Proving Temple's hypothesis for ¹Σg⁺, ³Σu⁺ and ¹Σu⁺ in B₂⁸⁺ at R = 0.4 bohr

Two electrons move in the continuum around fixed nuclei: B(1) and B(2) are a distance R apart, where R = 0.4. In atomic units Ĥ = h₁ + h₂ + 1/r₁₂, with h = −∇²/2 − 5/r_B(1) − 5/r_B(2). Energies omit the nuclear repulsion, 25/0.4 = 62.5. The point group is D∞h, of whose rotations about the z axis only multiples of 45° are used to sort the states. In each of the sectors ¹Σg⁺ (totally symmetric), ³Σu⁺ (transforming like z) and ¹Σu⁺, the levels are E₀ ≤ E₁ ≤ …, with each multiplet counted once. How much repulsion must a bound on E₁ keep for Temple's inequality to bound E₀?

Bounds are rounded outwards (lower ones and ρ down, upper ones up). Gaps and widths come from the printed numbers, and the gaps are rounded up.

For a normalized ψ of K symmetrized correlated Gaussians, λ = ⟨Ĥ⟩ is an upper bound and r = (Ĥ − λ)ψ is the residual. If λ < ρ ≤ E₁, then (Ĥ − E₀)(Ĥ − ρ) ≥ 0, which gives Temple's E₀ ≥ λ − ‖r‖²/(ρ − λ). Even with half its kinetic energy, h is certified to stay above −41. So with T the electrons' kinetic energy and any s > 0, Ĥ + c ≥ (T + s)/2 for c = 82 + s/2. Dividing the product by Ĥ + c discounts the residual's short wavelengths, and gives the weighted bound E₀ ≥ λ − μ(ρ + c)/(ρ − λ) for a certified μ ≥ 2⟨r|(T + s)⁻¹|r⟩. Both norms are rounded up far enough to cover the rounding of λ.

The states of h below −2.47 are counted by the eigenvalues above 1 of its Birman–Schwinger kernel. Expanding that in 1300 Sturmians, with a bound on the rest, shows that eigenvalue number 31 is at most 0.937, so there are only 30: 6×σg + 4×σu + 4×πu + 2×πg + 2×δg + δu + φu. Gaussian orbitals |i⟩ approximate those, and πg + 2×σg + σu + πu more, marked °, allow for correlation. Bounds on their residuals prove h ≥ Σ eᵢ|i⟩⟨i| − 2.47(1 − P), where P projects on all 37. These are the main ones used below, with their radius about the centre of charge and their e:

orbital | √⟨r²⟩ | e
1σg | 0.309 | −27.567
1σu | 0.439 | −16.689
1πu | 0.645 | −10.720
2σg | 0.893 | −9.022
2σu | 1.2 | −6.386
3σg | 1.0 | −5.895
4σg | 1.8 | −4.443
3σu | 2.2 | −3.433
4σu | 1.9 | −3.167
6σg | 3.0 | −2.637
7σg° | 0.89 | −0.052
5σu° | 0.89 | −0.045
8σg° | 1.1 | 0.985

Without repulsion a configuration has its bare energy, the sum of its e. A state with an electron outside P is only known to lie above −27.567 − 2.47 = −30.037, a ceiling on every bound from these orbitals. Bazley's projection restores part of the repulsion: by Cauchy–Schwarz, 1/r₁₂ is at least the operator that is (Q r₁₂ Q)⁻¹ on a set Q of configurations and 0 elsewhere, so that replacement lowers every level. A bound is set either by an eigenvalue of the matrix inside Q or by something left outside. Q starts from the lowest two configurations. Each later step adds the lowest one outside if that holds the bound down, and otherwise the one that gains most at that step. The first few give a certificate: with their bare energies D on a diagonal and a rounded matrix M ≥ Q r₁₂ Q, completing squares in D + M⁻¹ − x leaves as many negative ones as there are eigenvalues below x. That is done with the exact M⁻¹ and shown rounded, without terms under 0.0005, and rounding M and x can leave it a little below the table's row for the same configurations. The conclusions use each table's last row, and not these short certificates. Each table also shows how far below λ the two bounds on E₀ fall with that ρ, rounded up.

¹Σg⁺ has 8·9/2 (σg⊗σg) + 5·6/2 (σu⊗σu) + 5·6/2 (πu⊗πu) + 3·4/2 (πg⊗πg) + 2·3/2 (δg⊗δg) + 1·2/2 (δu⊗δu) + 1·2/2 (φu⊗φu) = 77 configurations. With K = 128 (14 s), λ = −51.9306707, ‖r‖² = 4.14, s = 20, c = 92 and μ = 6.24×10⁻⁶.

added to Q | its bare energy | ρ set by | ρ | ρ − λ | Temple gap | weighted gap
nothing |  | 1σg 2σg | −36.59 | 15.3406707 | 0.270 | 0.0000226
(1σg)² | −27.567 − 27.567 = −55.134 | 1σg 2σg | −36.59 | 15.3406707 | 0.270 | 0.0000226
1σg 2σg | −27.567 − 9.022 = −36.589 | Q's matrix | −35.41 | 16.5206707 | 0.251 | 0.0000214
1σg 4σg | −27.567 − 4.443 = −32.010 | Q's matrix | −35.36 | 16.5706707 | 0.250 | 0.0000214
1σg 8σg° | −27.567 + 0.985 = −26.582 | Q's matrix | −35.31 | 16.6206707 | 0.250 | 0.0000213
1σg 6σg | −27.567 − 2.637 = −30.204 | Q's matrix | −35.26 | 16.6706707 | 0.249 | 0.0000213
(1πu)² | −10.720 − 10.720 = −21.440 | Q's matrix | −35.24 | 16.6906707 | 0.249 | 0.0000213
all 77 |  | Q's matrix | −35.16 | 16.7706707 | 0.247 | 0.0000212

Dropping the repulsion already gives ρ > λ. For the first three, with x = −35.36:

rows of M | rows of M⁻¹, to four decimals | diagonal of D + M⁻¹ − x
0.399  −0.102  −0.042 | 2.6032  0.3338  0.1102 | −17.1708
−0.102  0.874  −0.238 | 0.3338  1.2320  0.1794 | 0.0030
−0.042  −0.238  1.713 | 0.1102  0.1794  0.6114 | 3.9614

The quadratic form is about −17.171(v₁ − 0.019v₂ − 0.006v₃)² + 3.962(v₃ + 0.046v₂)² + 0.0011v₂². Outside Q nothing is below 1σg 3σg at −33.462, so E₁ ≥ −35.36.

³Σu⁺ has 8·5 (σg⊗σu) + 5·3 (πu⊗πg) + 2·1 (δg⊗δu) = 57 configurations. With K = 128 (14 s), λ = −42.2793115, ‖r‖² = 4.11, s = 20, c = 92 and μ = 8.62×10⁻⁶.

added to Q | its bare energy | ρ set by | ρ | ρ − λ | Temple gap | weighted gap
nothing |  | 1σg 2σu | −33.96 | 8.3193115 | 0.495 | 0.0000602
1σg 1σu | −27.567 − 16.689 = −44.256 | 1σg 2σu | −33.96 | 8.3193115 | 0.495 | 0.0000602
1σg 2σu | −27.567 − 6.386 = −33.953 | Q's matrix | −33.07 | 9.2093115 | 0.447 | 0.0000552
1σg 3σu | −27.567 − 3.433 = −31.000 | Q's matrix | −33.04 | 9.2393115 | 0.445 | 0.0000551
1σg 5σu° | −27.567 − 0.045 = −27.612 | Q's matrix | −32.98 | 9.2993115 | 0.442 | 0.0000548
1σu 7σg° | −16.689 − 0.052 = −16.741 | Q's matrix | −32.98 | 9.2993115 | 0.442 | 0.0000548
1σu 2σg | −16.689 − 9.022 = −25.711 | Q's matrix | −32.97 | 9.3093115 | 0.442 | 0.0000547
all 57 |  | Q's matrix | −32.96 | 9.3193115 | 0.442 | 0.0000547

Dropping the repulsion already gives ρ > λ. For the first three, with x = −33.033:

rows of M | rows of M⁻¹, to four decimals | diagonal of D + M⁻¹ − x
0.578  −0.099  −0.041 | 1.7631  0.1684  0.0585 | −9.4599
−0.099  1.144  −0.310 | 0.1684  0.9261  0.1382 | 0.0061
−0.041  −0.310  2.128 | 0.0585  0.1382  0.4912 | 2.5242

The quadratic form is about −9.460(v₁ − 0.018v₂ − 0.006v₃)² + 2.525(v₃ + 0.055v₂)² + 0.0015v₂². Outside Q nothing is below 1σg 4σu at −30.734, so E₁ ≥ −33.033.

¹Σu⁺ has 8·5 (σg⊗σu) + 5·3 (πu⊗πg) + 2·1 (δg⊗δu) = 57 configurations. With K = 128 (14 s), λ = −40.955733, ‖r‖² = 4.34, s = 20, c = 92 and μ = 1.96×10⁻⁵.

added to Q | its bare energy | ρ set by | ρ | ρ − λ | Temple gap | weighted gap
nothing |  | 1σg 2σu | −33.96 | 6.995733 | 0.621 | 0.000163
1σg 1σu | −27.567 − 16.689 = −44.256 | 1σg 2σu | −33.96 | 6.995733 | 0.621 | 0.000163
1σg 2σu | −27.567 − 6.386 = −33.953 | Q's matrix | −33.04 | 7.915733 | 0.549 | 0.000146
1σg 5σu° | −27.567 − 0.045 = −27.612 | Q's matrix | −32.99 | 7.965733 | 0.545 | 0.000146
1σg 3σu | −27.567 − 3.433 = −31.000 | Q's matrix | −32.92 | 8.035733 | 0.541 | 0.000145
1σu 2σg | −16.689 − 9.022 = −25.711 | Q's matrix | −32.90 | 8.055733 | 0.539 | 0.000144
1σu 7σg° | −16.689 − 0.052 = −16.741 | Q's matrix | −32.89 | 8.065733 | 0.539 | 0.000144
all 57 |  | Q's matrix | −32.86 | 8.095733 | 0.537 | 0.000144

Dropping the repulsion already gives ρ > λ. For the first three, with x = −32.99:

rows of M | rows of M⁻¹, to four decimals | diagonal of D + M⁻¹ − x
0.399  −0.126  −0.087 | 2.7151  0.3654  0.4284 | −8.5509
−0.126  1.138  −0.172 | 0.3654  0.9619  0.2826 | −0.0011
−0.087  −0.172  0.698 | 0.4284  0.2826  1.5557 | 6.9337

The quadratic form is about −8.551(v₁ − 0.043v₂ − 0.050v₃)² + 6.955(v₃ + 0.043v₂)² + 0.0015v₂². Outside Q nothing is below 1σg 3σu at −31.000, so E₁ ≥ −32.99.

Below, E₀ is enclosed by λ and the smallest gap. Separate Ritz calculations bound E₁ from above. The width of E₀'s enclosure is given relative to the ionization energy (the ion's ground energy, from a separate trial function, less this level's upper bound: −27.566 + 51.930 = 24.364 for ¹Σg⁺, −27.566 + 42.279 = 14.713 for ³Σu⁺, −27.566 + 40.955 = 13.389 for ¹Σu⁺).

sector | leading configurations of E₀ → E₁ (uncertified) | E₀ | width | E₁ | E₁ − E₀
¹Σg⁺ | (1σg)² (over 99%) → 1σg 2σg (98%) | [−51.9306919, −51.9306707] | 0.000087% | [−35.16, −35.081] | [16.770, 16.850]
³Σu⁺ | 1σg 1σu (over 99%) → 1σg 2σu (99%) | [−42.2793662, −42.2793115] | 0.00037% | [−32.96, −32.919] | [9.319, 9.361]
¹Σu⁺ | 1σg 1σu (99%) → 1σg 2σu (97%) | [−40.955877, −40.955733] | 0.0011% | [−32.86, −32.770] | [8.095, 8.186]

The second Ritz value of ψ's Gaussians, −34.879 in ¹Σg⁺, −32.794 in ³Σu⁺ and −32.650 in ¹Σu⁺, is above E₁ and would be a false ρ. The lowest triplet is ³Σu⁺, as the same methods give ³Πu ≥ −36.670, ³Σg⁺ ≥ −35.331, ³Πg ≥ −32.200 and at least −31.970 in every other sector.